Ising diamond chain, with J₁, J₂, J₃, J₄ and h

Each cell of an infinite diamond chain has spins a, b and c, each ±1. A prime marks a spin of the previous cell. The energy is the sum over cells of w = J₁bc + J₂(ab + ac′) + J₃(ac + ab′) + J₄aa′ − h(a + b + c). Bound the least energy per cell, E₀, over all sequences, for (J₁, J₂, J₃, J₄, h) = (2, 1, 2, 2, 3), (1, 2, 3, 2, 7) and (1, −1, 1, 2, 5).

A sequence is a walk v → v′ on 8 states, the last cell, and w(x) is the cost of appending x. For any function u, u(v′) − u(v) telescopes, so E₀ ≥ min [w + u(v′) − u(v)] over all steps. Any cycle's mean cost is an upper bound, and the best u reaches the minimum mean cycle.

For (2, 1, 2, 2, 3), no step is cheaper than appending ++− to −−−, so E₀ ≥ −2 − 4 − 2 − 3 = −11. Let fₖ(v) = min [w + fₖ₋₁(v′)], with f₀ = 0, be the least cost of k steps from v.

v | w(+++) | w(++−) | w(+−+) | w(+−−) | w(−++) | w(−+−) | w(−−+) | w(−−−) | f₁ | f₂ | f₃ | f₄
+++ | 1 | −1 | 1 | 7 | −9 | −3 | −5 | 9 | −9 | −14 | −21 | −26
++− | −1 | −3 | −1 | 5 | −7 | −1 | −3 | 11 | −7 | −12 | −19 | −24
+−+ | −3 | −5 | −3 | 3 | −5 | 1 | −1 | 13 | −5 | −12 | −17 | −24
+−− | −5 | −7 | −5 | 1 | −3 | 3 | 1 | 15 | −7 | −14 | −19 | −26
−++ | −3 | −5 | −3 | 3 | −5 | 1 | −1 | 13 | −5 | −12 | −17 | −24
−+− | −5 | −7 | −5 | 1 | −3 | 3 | 1 | 15 | −7 | −14 | −19 | −26
−−+ | −7 | −9 | −7 | −1 | −1 | 5 | 3 | 17 | −9 | −16 | −21 | −28
−−− | −9 | −11 | −9 | −3 | 1 | 7 | 5 | 19 | −11 | −18 | −23 | −30

Cutting the walk into free pieces of k steps gives E₀ ≥ min fₖ/k = −11, −9, −23/3, −15/2. Karp's algorithm finds the cycle (+++ −++), which gives E₀ ≤ −6, leaving gaps of 20%, 12%, 6.7%, 6.0%. Gaps are relative to the full range of the energy per cell, from the minimum to the maximum mean cycle, 25. Take u = min [fₖ + 6k] over k = 0 to 4. Then no excess Δ = w + u(v′) − u(v) + 6 is negative:

v | u | Δ(+++) | Δ(++−) | Δ(+−+) | Δ(+−−) | Δ(−++) | Δ(−+−) | Δ(−−+) | Δ(−−−)
+++ | −3 | 7 | 7 | 10 | 14 | 0 | 4 | 0 | 12
++− | −1 | 3 | 3 | 6 | 10 | 0 | 4 | 0 | 12
+−+ | 0 | 0 | 0 | 3 | 7 | 1 | 5 | 1 | 13
+−− | −2 | 0 | 0 | 3 | 7 | 5 | 9 | 5 | 17
−++ | 0 | 0 | 0 | 3 | 7 | 1 | 5 | 1 | 13
−+− | −2 | 0 | 0 | 3 | 7 | 5 | 9 | 5 | 17
−−+ | −4 | 0 | 0 | 3 | 7 | 9 | 13 | 9 | 21
−−− | −6 | 0 | 0 | 3 | 7 | 13 | 17 | 13 | 25

Δ vanishes along −++ → +++ → −++, which repeats (+++ −++), so E₀ = J₁ − J₄ − 2h = −6. Other cycles, such as (+++ −−+), (++− −++) and (++− −−+), have no excess either. In all, 8 steps on 4 states lie on such cycles. The largest eigenvalue of their adjacency matrix is 2, whose logarithm, 0.693, is the residual entropy per cell. Now vary h ≥ 0 alone. As E₀ is concave, certificates at the crossings and limits (not shown) prove the whole table.

a ground state | E₀ | range
(++− −−+) | −6 | 0 ≤ h ≤ 3
(+++ −++) | −2h | 3 ≤ h ≤ 10
(+++) | 10 − 3h | h ≥ 10

For (1, 2, 3, 2, 7), no step is cheaper than appending +++ to −−−, so E₀ ≥ 1 − 2 − 21 = −22.

v | w(+++) | w(++−) | w(+−+) | w(+−−) | w(−++) | w(−+−) | w(−−+) | w(−−−) | f₁ | f₂ | f₃ | f₄
+++ | −8 | −2 | 0 | 10 | −18 | 0 | −2 | 20 | −18 | −32 | −48 | −62
++− | −12 | −6 | −4 | 6 | −14 | 4 | 2 | 24 | −14 | −30 | −44 | −60
+−+ | −14 | −8 | −6 | 4 | −12 | 6 | 4 | 26 | −14 | −32 | −46 | −62
+−− | −18 | −12 | −10 | 0 | −8 | 10 | 8 | 30 | −18 | −36 | −50 | −66
−++ | −12 | −6 | −4 | 6 | −14 | 4 | 2 | 24 | −14 | −30 | −44 | −60
−+− | −16 | −10 | −8 | 2 | −10 | 8 | 6 | 28 | −16 | −34 | −48 | −64
−−+ | −18 | −12 | −10 | 0 | −8 | 10 | 8 | 30 | −18 | −36 | −50 | −66
−−− | −22 | −16 | −14 | −4 | −4 | 14 | 12 | 34 | −22 | −40 | −54 | −70

So E₀ ≥ min fₖ/k = −22, −20, −18, −35/2. Karp's algorithm finds the cycle (+++ −++), which gives E₀ ≤ −15, leaving gaps of 14%, 10%, 6.1%, 5.1%. Gaps are relative to the full range, 49. Take u = min [fₖ + 15k] over k = 0 to 4. Then no excess Δ = w + u(v′) − u(v) + 15 is negative:

v | u | Δ(+++) | Δ(++−) | Δ(+−+) | Δ(+−−) | Δ(−++) | Δ(−+−) | Δ(−−+) | Δ(−−−)
+++ | −3 | 7 | 16 | 16 | 22 | 0 | 14 | 10 | 28
++− | 0 | 0 | 9 | 9 | 15 | 1 | 15 | 11 | 29
+−+ | −2 | 0 | 9 | 9 | 15 | 5 | 19 | 15 | 33
+−− | −6 | 0 | 9 | 9 | 15 | 13 | 27 | 23 | 41
−++ | 0 | 0 | 9 | 9 | 15 | 1 | 15 | 11 | 29
−+− | −4 | 0 | 9 | 9 | 15 | 9 | 23 | 19 | 37
−−+ | −6 | 0 | 9 | 9 | 15 | 13 | 27 | 23 | 41
−−− | −10 | 0 | 9 | 9 | 15 | 21 | 35 | 31 | 49

Δ vanishes along −++ → +++ → −++, which repeats (+++ −++), so E₀ = J₁ − J₄ − 2h = −15. No other cycle ties. A cheapest fault, …(+++ −++) −++ (+++ −++)…, pays 1 on −++ → −++. Now vary h ≥ 0 alone.

a ground state | E₀ | range
(−++) | −7 − h | 0 ≤ h ≤ 6
(+++ −++) | −1 − 2h | 6 ≤ h ≤ 14
(+++) | 13 − 3h | h ≥ 14

For (1, −1, 1, 2, 5), no step is cheaper than appending +++ to −−+, so E₀ ≥ 1 − 2 − 2 − 15 = −18.

v | w(+++) | w(++−) | w(+−+) | w(+−−) | w(−++) | w(−+−) | w(−−+) | w(−−−) | f₁ | f₂ | f₃ | f₄
+++ | −12 | −6 | −2 | 8 | −6 | 4 | 0 | 14 | −12 | −24 | −36 | −48
++− | −10 | −4 | 0 | 10 | −8 | 2 | −2 | 12 | −10 | −24 | −36 | −48
+−+ | −14 | −8 | −4 | 6 | −4 | 6 | 2 | 16 | −14 | −26 | −38 | −50
+−− | −12 | −6 | −2 | 8 | −6 | 4 | 0 | 14 | −12 | −24 | −36 | −48
−++ | −16 | −10 | −6 | 4 | −2 | 8 | 4 | 18 | −16 | −28 | −40 | −52
−+− | −14 | −8 | −4 | 6 | −4 | 6 | 2 | 16 | −14 | −26 | −38 | −50
−−+ | −18 | −12 | −8 | 2 | 0 | 10 | 6 | 20 | −18 | −30 | −42 | −54
−−− | −16 | −10 | −6 | 4 | −2 | 8 | 4 | 18 | −16 | −28 | −40 | −52

So E₀ ≥ min fₖ/k = −18, −15, −14, −27/2. Karp's algorithm finds the cycle (+++), which gives E₀ ≤ −12, leaving gaps of 20%, 10%, 6.7%, 5.0%. Gaps are relative to the full range, 30. Take u = min [fₖ + 12k] over k = 0 to 4. Then no excess Δ = w + u(v′) − u(v) + 12 is negative:

v | u | Δ(+++) | Δ(++−) | Δ(+−+) | Δ(+−−) | Δ(−++) | Δ(−+−) | Δ(−−+) | Δ(−−−)
+++ | 0 | 0 | 6 | 8 | 20 | 2 | 14 | 6 | 22
++− | 0 | 2 | 8 | 10 | 22 | 0 | 12 | 4 | 20
+−+ | −2 | 0 | 6 | 8 | 20 | 6 | 18 | 10 | 26
+−− | 0 | 0 | 6 | 8 | 20 | 2 | 14 | 6 | 22
−++ | −4 | 0 | 6 | 8 | 20 | 10 | 22 | 14 | 30
−+− | −2 | 0 | 6 | 8 | 20 | 6 | 18 | 10 | 26
−−+ | −6 | 0 | 6 | 8 | 20 | 14 | 26 | 18 | 34
−−− | −4 | 0 | 6 | 8 | 20 | 10 | 22 | 14 | 30

Δ vanishes along +++ → +++, which repeats (+++), so E₀ = J₁ + 2J₂ + 2J₃ + J₄ − 3h = −12. No other cycle ties. A cheapest fault, …(+++) −++ +++ (+++)…, pays 2 on +++ → −++. Now vary h ≥ 0 alone.

a ground state | E₀ | range
(++− −−+) | −7 | 0 ≤ h ≤ 3
(+++ −++) | −1 − 2h | 3 ≤ h ≤ 4
(+++) | 3 − 3h | h ≥ 4